11 repelling beads joined by 10 springs into a tree

Classical beads a to k move in a plane. Each of the springs ab, bc, cd, cj, de, di, ef, eg, eh, jk has the energy r²/2, and each of the 55 pairs of beads adds −ln r, r being their distance. Springs can cross. Enclose the lowest energy E₀.

Bounds are rounded outwards (lower ones down, upper ones up), the best c down, and energies in other dimensions up. Unless stated otherwise, gaps come from the printed bounds, and shares of the gap are rounded so that they add up.

For any w > 0, −ln r ≥ m(w) − wr²/2 with m = (1 + ln w)/2, and equality at w = 1/r². Giving each pair a weight w leaves Σ m(w) plus a quadratic form in the positions, with the matrix Ω = L − L(w), where L is the springs' graph Laplacian and L(w) that of the weights. So Ω ⪰ 0 proves E₀ ≥ Σ m(w).

Equal weights. The degrees are 1, 2, 3, 3, 4, 1, 1, 1, 1, 2, 1, and det(λ − L) = λ(λ − 1)²(λ² − 3λ + 1)(λ⁶ − 15λ⁵ + 83λ⁴ − 208λ³ + 233λ² − 99λ + 11). Its lowest nonzero root, 0.1686, must cover the eigenvalue 11w of L(w), so w = 0.01532 (rounded down) and E₀ ≥ −87.42.

Paths. There are 10, 14, 14, 11, 6 pairs at graph distances D = 1, 2, 3, 4, 5. Try w = c/D². By Cauchy–Schwarz a pair's r² is at most D times the sum of r² along a shortest path, so it loads each spring there by c/D, shared equally among such paths. The loads, divided by c, are
cd: 1 + 4/2 + 9/3 + 10/4 + 6/5 = 9.7
de: 1 + 5/2 + 8/3 + 8/4 + 6/5 = 9.3667
bc cj: 1 + 3/2 + 5/3 + 6/4 + 3/5 = 6.2667
di: 1 + 2/2 + 5/3 + 2/4 = 4.1667
ef eg eh: 1 + 3/2 + 2/3 + 2/4 + 2/5 = 4.0667
ab jk: 1 + 1/2 + 2/3 + 3/4 + 3/5 = 3.5167
Loads up to 1 keep Ω ⪰ 0, so c ≈ 0.1031. The unrounded c gives m ≈ −0.6361, −1.3292, −1.7347, −2.0224, −2.2455 and E₀ ≥ −84.98. Testing Ω directly allows c = 0.1549, for −73.78.

Free weights. E is convex in the Gram matrix of the beads, so its minimum in 10 dimensions is easy to find, and its unrounded distances give the best w, here rounded down.
pairs | D | r | w | m | r in 2D
ab jk | 1 | 1.693 | 0.348 | −0.0278 | 1.69–1.70
bc cj | 1 | 2.450 | 0.166 | −0.3979 | 2.44–2.46
cd | 1 | 3.602 | 0.077 | −0.7820 | 3.61
de | 1 | 3.572 | 0.0783 | −0.7736 | 3.59
di | 1 | 1.349 | 0.549 | 0.2002 | 1.31
ef eg eh | 1 | 1.799 | 0.308 | −0.0888 | 1.68–1.96
ac ck | 2 | 4.142 | 0.0582 | −0.9219 | 4.12–4.16
bd dj | 2 | 5.634 | 0.0315 | −1.2289 | 5.64–5.66
bj | 2 | 3.381 | 0.0875 | −0.7181 | 3.36
ce | 2 | 7.130 | 0.0196 | −1.4661 | 7.17
ci | 2 | 4.023 | 0.0618 | −0.8919 | 4.00
df dg dh | 2 | 4.967 | 0.0405 | −1.1032 | 4.64–5.55
ei | 2 | 3.917 | 0.0651 | −0.8659 | 3.91
fg fh gh | 2 | 2.300 | 0.189 | −0.3330 | 1.84–2.94
ad dk | 3 | 7.208 | 0.0192 | −1.4764 | 7.22–7.24
aj bk | 3 | 4.686 | 0.0455 | −1.0450 | 4.65–4.67
be ej | 3 | 9.055 | 0.0121 | −1.7073 | 8.96–9.24
bi ij | 3 | 5.966 | 0.028 | −1.2878 | 5.59–6.30
cf cg ch | 3 | 8.443 | 0.014 | −1.6343 | 7.98–9.12
fi gi hi | 3 | 5.243 | 0.0363 | −1.1580 | 4.56–5.80
ae ek | 4 | 10.535 | 0.00901 | −1.8547 | 10.38–10.79
ai ik | 4 | 7.500 | 0.0177 | −1.5171 | 7.01–7.96
ak | 4 | 5.648 | 0.0313 | −1.2321 | 5.61
bf bg bh fj gj hj | 4 | 10.327 | 0.00937 | −1.8351 | 9.43–11.20
af ag ah fk gk hk | 5 | 11.775 | 0.00721 | −1.9661 | 10.69–12.73
Ω has the diagonal 0.449, 1.253, 2.351, 2.073, 2.871, 0.19, 0.19, 0.19, 0.124, 1.253, 0.449, and exact elimination finds only the positive pivots 0.449, 0.307, 0.516, 0.880, 2.12, 0.0008, 0.0008, 0.0007, 0.001, 0.008. So E₀ ≥ −65.22. Weights of 14 digits (0.01 s) give −65.18, and with the best of 150 descents in 2D,
−65.18 ≤ E₀ ≤ −64.89.

Relative to the spring energy, which the virial theorem fixes at 27.5, the gap is 82% with equal weights, 73% with paths, 32% with the best c and 1.1% with free weights. The relaxed optimum spans 5 dimensions (numerically), with Σx² = 229, 21.7, 3.34, 2.65, 2.65 along its principal axes. The trial has Σx² = 233, 28.5. Of the gap, from unrounded values, 0.2% is the quadratic form Ω, and the tangents lose 99.8%, led by the rows of fg (55.2%), fi (10.2%) and df (7.3%). The best energies found in 1D (−50.50) and in 3D (−65.16) obey the same bound.